Random pinning in a harmonic lattice of corner-sharing octahedra: the zero-point energy

Atoms of mass 1 on the infinite lattice of corner-sharing octahedra (the anion sites of a cubic perovskite) have one displacement x each. A site has 8 neighbours. A bond costs ½K(x_i − x_j)², with K = 1, and each site has a tether x². Independently, with probability 1/2, each tether has its stiffness multiplied by 9.
Bound the quantum ground-state energy per atom, e, with ħ = 1.

Bounds and ranges, including those in percent, are rounded outwards (lower ends down, upper ends up). Gaps and other percentages come from the printed bounds.

Let ξ = 1 or 9 be the factor on a tether's stiffness, so that ξ_k = ⟨ξᵏ⟩ = 5, 41, 365, 3281. With D the force-constant matrix in mass-weighted coordinates, e = ½ tr √D per atom. This is 1.562033 to 1.562034 if every ξ = 1, and 2.545551 to 2.545552 if every ξ = 9. It is jointly concave in the ξ's and, as a trace norm, jointly convex in their square roots. By Jensen's inequality, the uniform crystal with ξ = 5 gives e ≤ 2.115, and that with ξ = 4 = ⟨√ξ⟩² gives e ≥ 1.991. Raising one ξ lowers D^(−1/2), and with it the slope of e in any other, so e is also concave in the probability. Two pure domains thus give e ≥ 1/2 × 1.562033 + 1/2 × 2.545551 ≥ 2.053.

At most μ₀ = 1 mode per atom can have ω > 0. The moments μ_k = tr Dᵏ per atom are sums over closed walks on the atoms. Staying has the weight (8 + 2ξ)/m, and stepping along a bond −K/m. Using one tether j times brings a factor ξ_j:
μ₁ = 8 + 2ξ₁ = 18
μ₂ = 72 + 32ξ₁ + 4ξ₂ = 396
μ₃ = 688 + 432ξ₁ + 96ξ₂ + 8ξ₃ = 9704
μ₄ = 6824 + 5504ξ₁ + 1664ξ₂ + 64ξ₁² + 256ξ₃ + 16ξ₄ = 250104

Now 2e sums ω over the modes, and μ_k sums ω²ᵏ. By Hölder's inequality, e ≤ ½√(μ₀μ₁) ≤ 2.1214 and e ≥ ½√(μ₁³/μ₂) ≥ 1.9188. Polynomials that are nonnegative for ω ≥ 0 and have no odd power beyond ω, summed over the modes, do better:
(ω − 3)²(ω − 5)²(ω² + 16ω + 79) = ω⁶ − 83ω⁴ + 3811ω² − 15360ω + 17775 ≥ 0, so 30720e ≤ 17775μ₀ + 3811μ₁ − 83μ₂ + μ₃, or e ≤ 2.0576.
ω(ω − 3)²(ω − 5)²(79ω³ + 1264ω² + 7201ω + 15360) = 79ω⁸ − 5597ω⁶ + 145549ω⁴ − 2066175ω² + 3456000ω ≥ 0, so 6912000e ≥ 2066175μ₁ − 145549μ₂ + 5597μ₃ − 79μ₄, or e ≥ 2.0412.

Such polynomials with n double roots need the moments up to μ_2n, and the best roots are Gauss nodes. The moments are exact, from an expansion in the fluctuations of ξ with the listed number of terms.
n | μ_2n/μ_(2n−1) | terms | e ≥ | e ≤ | gap/upper bound | seconds from n − 1 to n
2 | 25.8 | 56 | 2.0473 | 2.0573 | 0.49% | 0.005
3 | 26.7 | 256 | 2.05380 | 2.05592 | 0.10% | 0.007
4 | 27.0 | 1148 | 2.055490 | 2.055692 | 0.0098% | 0.02
5 | 27.2 | 5028 | 2.055626 | 2.055678 | 0.0025% | 0.05
6 | 27.4 | 21790 | 2.055668 | 2.055675 | 0.00034% | 0.2
In all, 2.055668 ≤ e ≤ 2.055675.

The random mixture lies 0.091% to 0.092% above two pure domains. At other probabilities, with n = 8:
probability | μ₁ | μ₂ | e ≥ | e ≤ | excess over domains
0.1 | 11.6 | 165.6 | 1.661121 | 1.661124 | 0.044% to 0.045%
0.25 | 14 | 252 | 1.809397 | 1.809399 | 0.082% to 0.083%
0.75 | 22 | 540 | 2.301020 | 2.301021 | 0.058% to 0.059%
0.9 | 24.4 | 626.4 | 2.447830 | 2.447831 | 0.025% to 0.026%